Driven two-photon Jaynes–Cummings model with a Stark term: lowest level of a sector

A doublet (σz = ±1, σ₊ = σ₋† = |↑⟩⟨↓|) couples to an untruncated oscillator a. In units of a's quantum,
H = a†a + σz + 0.1σz a†a + 0.3(a²σ₊ + a†²σ₋) + 0.5(σ₊ + σ₋).
Enclose the lowest energy E among the states that H connects to |0,↓⟩ (no quanta).

Bounds are rounded outwards (lower ones down, upper ones up). Gaps, misses and percentage errors come from the printed numbers.

a²σ₊ annihilates |0,↓⟩, and σ₊ and a†²σ₋ alternately generate |0,↓⟩, |0,↑⟩, |2,↓⟩, |2,↑⟩, |4,↓⟩, …. In this chain d(n) = ⟨n|H|n⟩ and β(n) = ⟨n−1|H|n⟩², counting sites from 0.
|2j,↓⟩: d(2j) = 2j − 1 − 0.1(2j) = 1.8j − 1, β(2j) = 0.09(2j)(2j−1).
|2j,↑⟩: d(2j+1) = 2j + 1 + 0.1(2j) = 2.2j + 1, β(2j+1) = 0.25.
Thus d = −1, 1, 0.8, 3.2, 2.6, 5.4, 4.4, 7.6, … and β = 0, 0.25, 0.18, 0.25, 1.08, 0.25, 2.7, 0.25, ….

For any weight q > 0, a link can lower the energy by at most qψ(n)² + (β/q)ψ(n−1)², by a completed square. So H ≥ diag R, with R(n) = d(n) − q(n) − β(n+1)/q(n+1) and q(0) = 0. The weights q(2j) = 0.8(2j) and q(2j+1) = 2 give
R(2j) = 1.8j − 1 − 0.8(2j) − 0.125 = 0.2j − 1.125,
R(2j+1) = 2.2j + 1 − 2 − 0.1125(2j+1) = 1.975j − 1.1125.
So R = −1.125, −1.1125, −0.925, 0.8625, −0.725, … and E ≥ R(0) = −1.125.

Now keep sites 0 to 3 exact. For the tail, q(2j) = 0.8(2j) and q(2j+1) = 2.5 give
R(2j) = 1.8j − 1 − 0.8(2j) − 0.1 = 0.2j − 1.1,
R(2j+1) = 2.2j + 1 − 2.5 − 0.1125(2j+1) = 1.975j − 1.6125.
Beyond site 3, R(n) ≥ R(4) = −0.7 ≥ x = −1.1235, so there the pivots of H − x, eliminated inwards by p(n) = d(n) − x − β(n+1)/p(n+1), are at least q(n). From q(4) = 3.2, rounding down:
p(3): 4.3235 − 1.08/3.2 → 3.986
p(2): 1.9235 − 0.25/3.986 → 1.8607
p(1): 2.1235 − 0.18/1.8607 → 2.0267
p(0): 0.1235 − 0.25/2.0267 → 0.0001
All are positive, so E ≥ −1.1235. The state ψ = (100, −25, 6, −1) has Σψ² = 10662 and Σdψ² = −10000 + 625 + 28.8 + 3.2 = −9343, and the links subtract 2(2500√0.25 + 150√0.18 + 6√0.25) ≥ 2633.2, so ⟨H⟩ ≤ (−9343 − 2633.2)/10662 ≤ −1.1232.

The coupling lowers the level by S = d(0) − E ≈ 0.123. Each row is a separate certificate, whose pivots keep more digits than the worked ones.
last site kept | lower (pivots) | upper (chain cut there) | gap/S | time
1 | −1.1243 | −1.1180 | 0.051 | 2 ms
2 | −1.12348 | −1.12317 | 0.0025 | 2 ms
3 | −1.123359 | −1.123343 | 1.3e-4 | 3 ms
4 | −1.12335645 | −1.12335608 | 3.0e-6 | 3 ms
5 | −1.123356233 | −1.123356219 | 1.1e-7 | 3 ms

The bound −1.125 misses by 1.3% of S, of which 85% is ⟨R⟩ − R(0) and 15% the dropped squares. Uncertified, ⟨a†a⟩ ≈ 0.00605 and ⟨σz⟩ ≈ −0.886.

Second-order perturbation theory about site 0 gives −1 − 0.25/2 ≈ −1.125000, which is too low by 1.3% of S. Fourth order adds (0.25/2²)(0.25/2 − 0.18/1.8) ≈ 0.001563, and the sum, −1.123437, is too low by 0.066% of S.

With the couplings scaled by λ, new round weights, and the miss and S taken from each row's upper bound:
λ | bound from the least R | E | its miss/S
0.25 | −1.01250 | [−1.00781, −1.00780] | 60%
0.5 | −1.0312500 | [−1.0311508, −1.0311507] | 0.32%
1.5 | −1.375 | [−1.273, −1.272] | 38%
2 | −1.5000 | [−1.4735, −1.4734] | 5.6%
3 | −2.125 | [−2.019, −2.018] | 11%